A waveguide of width 5 with two bulges

x | 0 | 2 | 6 | 7 | 8 | 10 | 12 | 15 | 18 | 20 | 22
ceiling | 5 | 7 | 6 | 3 | 3 | 6 | 8 | 8 | 10 | 9 | 5
floor | 0 | 0 | 0 | 0 | 0 | 0 | 0 | 0 | 0 | 0 | 0

Two hard walls run straight between these heights, and level beyond them. Bound the eigenvalues λₙ of −∇² below the continuum.

Bounds are rounded outwards (lower ones down, upper ones up), and all levels with the potential V are rounded down. Gaps and percentages come from the printed numbers.

The continuum's edge is π²/25 = 0.3947842. A cross-section of width w costs at least V = π²/w², so the lowest level of −f″ + Vf is a lower bound. Trial states f(x) times the local transverse ground state instead see W = V + (π²(a² + ab + b²)/3 + (a − b)²/4)/w², where a and b are the floor's and ceiling's slopes. So every level of −f″ + Wf is an upper bound (Born–Huang).

x | w | a, b | Ww²
0 to 2 | 5 to 7 | 0, 1 | 4π²/3 + 1/4 = 13.41
2 to 6 | 7 to 6 | 0, −1/4 | 49π²/48 + 1/64 = 10.09
6 to 7 | 6 to 3 | 0, −3 | 4π² + 9/4 = 41.73
7 to 8 | 3 | 0, 0 | π² = 9.870
8 to 10 | 3 to 6 | 0, 3/2 | 7π²/4 + 9/16 = 17.83
10 to 12 | 6 to 8 | 0, 1 | 4π²/3 + 1/4 = 13.41
12 to 15 | 8 | 0, 0 | π² = 9.870
15 to 18 | 8 to 10 | 0, 2/3 | 31π²/27 + 1/9 = 11.44
18 to 20 | 10 to 9 | 0, −1/2 | 13π²/12 + 1/16 = 10.75
20 to 22 | 9 to 5 | 0, −2 | 7π²/3 + 1 = 24.03

At the energy edge − κ², the solution that decays on the left starts with f′/f = κ. By Sturm, a level lies lower exactly if f has a node or ends with f′/f < −κ. In unit steps, integrate with each step's least V at κ = 0.48, and with its largest W at κ = 0.41. The integration carries unrounded values.

to x | w there | least V | f′/f | largest W | f′/f
1 | 6 | 0.274 | 0.400 | 0.536 | 0.504
2 | 7 | 0.201 | 0.313 | 0.372 | 0.434
3 | 27/4 | 0.201 | 0.267 | 0.221 | 0.299
4 | 13/2 | 0.217 | 0.252 | 0.239 | 0.240
5 | 25/4 | 0.234 | 0.257 | 0.258 | 0.219
6 | 6 | 0.253 | 0.274 | 0.280 | 0.224
7 | 3 | 0.274 | 0.301 | 4.636 | 2.050
8 | 3 | 1.097 | 0.829 | 1.097 | 1.048
9 | 9/2 | 0.487 | 0.641 | 1.982 | 1.303
10 | 6 | 0.274 | 0.461 | 0.881 | 0.887
11 | 7 | 0.201 | 0.342 | 0.372 | 0.556
12 | 8 | 0.154 | 0.247 | 0.274 | 0.389
13 | 8 | 0.154 | 0.190 | 0.154 | 0.225
14 | 8 | 0.154 | 0.151 | 0.154 | 0.123
15 | 8 | 0.154 | 0.122 | 0.154 | 0.043
16 | 26/3 | 0.131 | 0.079 | 0.179 | −0.006
17 | 28/3 | 0.113 | 0.025 | 0.152 | −0.082
18 | 10 | 0.099 | −0.041 | 0.131 | −0.197
19 | 19/2 | 0.099 | −0.113 | 0.119 | −0.389
20 | 9 | 0.109 | −0.191 | 0.133 | −0.811
21 | 7 | 0.122 | −0.290 | 0.490 | −2.244
22 | 5 | 0.201 | −0.356 | 0.961 | node

The first ends above −0.48 with no node, so no level is below 0.1643. The second has a node, so λ₁ ≤ 0.2267. These and finer steps give these levels, where with V only the first is a bound:

step | levels with V | with W
1 | 0.1673, 0.2900, 0.3117 | 0.2208
1/4 | 0.1746, 0.3056, 0.3257 | 0.2099, 0.3811, 0.3834
1/32 | 0.1771, 0.3106, 0.3306 | 0.2071, 0.3754, 0.3774

Cutting off a lead 1.5 widths down with a Robin wall of coefficient κ leaves a tail that costs at least its threshold minus κ². So λₙ is at least the smaller of that and the cut region's n-th level, which finite elements bound by Lehmann–Goerisch. The same functions, with tails that decay at the rate κ, give upper bounds. Binding is the edge minus the upper bound.

n | κ | lower | upper | binding/edge | gap/binding
1 | 0.4449 | 0.196727 | 0.196728 | 50.2% | 0.00050%
2 | 0.203 | 0.353529 | 0.353535 | 10.4% | 0.015%
3 | 0.1864 | 0.360019 | 0.360029 | 8.80% | 0.029%

Neumann cuts at x = 0 and 22 leave level 4 at or above 0.5087, so exactly three levels lie below the edge. Of the binding energies of the first three, in steps of 1/32, V gives 110%, 204% and 185%, and W gives 95%, 47% and 50%.